Ground-state bootstrap of a pair of quartic oscillators

On the whole of ℝ², with ħ = 1, H = ½(p_x² + p_y²) + V and
  V = 0.25(x⁴ + y⁴) + 0.5(x² − y²)².
Bound the ground energy E₀ on both sides.

Bounds, including derived ones, are rounded outwards (lower ones down, upper ones up). Widths, growth factors and percentages come from the printed numbers, and keep two significant digits.

Expanded, V = 0.75x⁴ − x²y² + 0.75y⁴. The ground state is invariant under y → −y, x → −x and (x, y) → (y, x). The partial derivatives of V are
  V_x = 3x³ − 2xy²
  V_y = −2x²y + 3y³
Stationarity, ⟨[H, O]⟩ = 0, gives
  O = xp_x: ⟨p_x²⟩ = 3⟨x⁴⟩ − 2⟨x²y²⟩
So E₀ = ⟨ε⟩, with ε = 2.25x⁴ − 3x²y² + 2.25y⁴.

Every state has ⟨O†O⟩ ≥ 0, and the ground state also has ⟨O†[H, O]⟩ ≥ 0, as O cannot lower its energy. For O = ∂_x + W, with a polynomial W, these are ⟨P⟩ ≥ 0 and ⟨N⟩ ≥ 0, where
  P = xV_x + W² − W_x, N = ½V_xx − 2WV_x + 0.5|∇W|², and likewise in the other variables.

From below:
  O = ∂_x + 0.8x: P₁ = 3x⁴ − 2x²y² + 0.64x² − 0.8
  O = ∂_y + 0.8y: P₂ = −2x²y² + 3y⁴ + 0.64y² − 0.8
  ε − 0.5P₁ − 0.5P₂ = 0.75x⁴ − x²y² + 0.75y⁴ − 0.32x² − 0.32y² + 0.8
This equals 0.57 + vᵀGv, where the positive pivots of G's Gaussian elimination show that it is a sum of squares:
  v = (y², x², 1), G = [0.75, −0.5, −0.16; −0.5, 0.75, −0.16; −0.16, −0.16, 0.23], pivots ≈ 0.75, 0.42, 0.025
Hence E₀ ≥ 0.57.

From above:
  O = ∂_x + 2.9x: N₃ = −17.4x⁴ + 11.6x²y² + 4.5x² − y² + 4.205
  O = ∂_y + 2.9y: N₄ = 11.6x²y² − 17.4y⁴ − x² + 4.5y² + 4.205
  −ε − 0.2N₃ − 0.2N₄ = 1.23x⁴ − 1.64x²y² + 1.23y⁴ − 0.7x² − 0.7y² − 1.682
This equals −2.32 + vᵀGv:
  v = (y², x², 1), G = [1.23, −0.82, −0.35; −0.82, 1.23, −0.35; −0.35, −0.35, 0.638], pivots ≈ 1.2, 0.68, 0.040
Hence E₀ ≤ 2.32.

From below:
  O = ∂_x + 0.92x + 0.57x³ − 0.41xy²: P₅ = 0.3249x⁶ − 0.4674x⁴y² + 0.1681x²y⁴ + 4.0488x⁴ − 2.7544x²y² − 0.8636x² + 0.41y² − 0.92
  O = ∂_x + 0.91x + 0.57x³ − 0.4xy²: N₆ = −3.42x⁶ + 4.68x⁴y² − 1.6x²y⁴ − 3.99795x⁴ + 3.276x²y² + 0.08y⁴ + 6.0561x² − 1.364y² + 0.41405
  O = ∂_y + 0.92y − 0.41x²y + 0.57y³: P₇ = 0.1681x⁴y² − 0.4674x²y⁴ + 0.3249y⁶ − 2.7544x²y² + 4.0488y⁴ + 0.41x² − 0.8636y² − 0.92
  O = ∂_y + 0.91y − 0.4x²y + 0.57y³: N₈ = −1.6x⁴y² + 4.68x²y⁴ − 3.42y⁶ + 0.08x⁴ + 3.276x²y² − 3.99795y⁴ − 1.364x² + 6.0561y² + 0.41405
  ε − 0.613P₅ − 0.0587N₆ − 0.613P₇ − 0.0587N₈ = 0.0015903x⁶ + 0.0026749x⁴y² + 0.0026749x²y⁴ + 0.0015903y⁶ − 0.001930735x⁴ − 0.007708x²y² − 0.001930735y⁴ + 0.00263053x² + 0.00263053y² + 1.07931053
This equals 1.07931053 + Σ vᵀGv:
  v = (xy², x³, x), G = [0.0036749, −0.00066255, −0.001854; −0.00066255, 0.0015903, −0.0009653675; −0.001854, −0.0009653675, 0.00263053], pivots ≈ 0.0037, 0.0015, 5.5×10⁻⁴
  v = (y³, x²y, y), G = [0.0015903, −0.0005, −0.0009653675; −0.0005, 0.004, −0.002; −0.0009653675, −0.002, 0.00263053], pivots ≈ 0.0016, 0.0038, 6.6×10⁻⁴
Hence E₀ ≥ 1.07931053.

Give weight 1 to x and y and weight 2 to each momentum. Both conditions, for all O up to a total weight, and stationarity, for products of two such O, form a semidefinite program in the moments. Its least and greatest ⟨H⟩ bound E₀, and its duals are checked exactly. The width between the bounds is relative to the zero-point energy, E₀ − min V ≈ 1.10.

constraints | free moments | lower | upper | width | seconds
⟨V⟩ with position moments only | 3 | 0 | none | — | 0.02
weight 2, without ⟨O†[H, O]⟩ ≥ 0 | 3 | 0.595 | none | — | 0.02
weight 2 (8 operators) | 3 | 0.595 | 2.179 | 1.4 | 0.04
weight 3 (16 operators) | 6 | 1.0880 | 1.174 | 0.078 | 0.07
weight 4 (30 operators) | 10 | 1.09533 | 1.0979 | 0.0023 | 0.1
weight 5 (50 operators) | 15 | 1.0954713 | 1.0954799 | 7.8×10⁻⁶ | 0.2
weight 6 (80 operators) | 21 | 1.09547256 | 1.09547264 | 7.3×10⁻⁸ | 0.4

Trial states give E₀ ≤ 1.1027 (Hartree product) and E₀ ≤ 1.09547258 (44 oscillator states a variable). The bootstrap's upper bound passes the first at weight 4.

With constraints left out at weight 4, each bound's distance from the opposite end of the best interval, [1.09547256, 1.09547258], grows by the factor in brackets:

restriction | lower | upper
momenta appear in no product | 1.080 (×110) | 2.179 (×450)
no product of two momenta | 1.09479 (×4.8) | 1.0982 (×1.1)
⟨O†O⟩ only without momenta | 0.725 (×2600) | 1.299 (×84)
⟨O†[H, O]⟩ ≥ 0 only to weight 3, stationarity kept | 1.0880 (×52) | 1.174 (×32)
⟨O†O⟩ only to weight 3 | 1.0888 (×47) | 1.131 (×15)

The same constraints bound other means. The further columns are uncertified.

mean of | certified at weight 4 | a loose optimum at weight 2, without ⟨O†[H, O]⟩ ≥ 0 | Hartree product state
x² | [0.3562, 0.3594] | 0.6300 | 0.35
x²y² | [0.1426, 0.1456] | 0.40 | 0.12
x⁴ | [0.3388, 0.3407] | 0.3969 | 0.33
p_x² | [0.7302, 0.7319] | 0.40 | 0.74

The loose optimum has ⟨x⁴⟩/⟨x²⟩² = 1.00, as if |x| took a single value, while the true ratio is in [2.622, 2.686]. The variance of x is at least 0.356, so the dipole sum rule makes its polarizability at least 4 × 0.356² ≥ 0.506. A Gaussian with variances 0.33 and 0.33 gives E₀ ≤ 1.1388, above the best upper bound by 3.9% of the zero-point energy.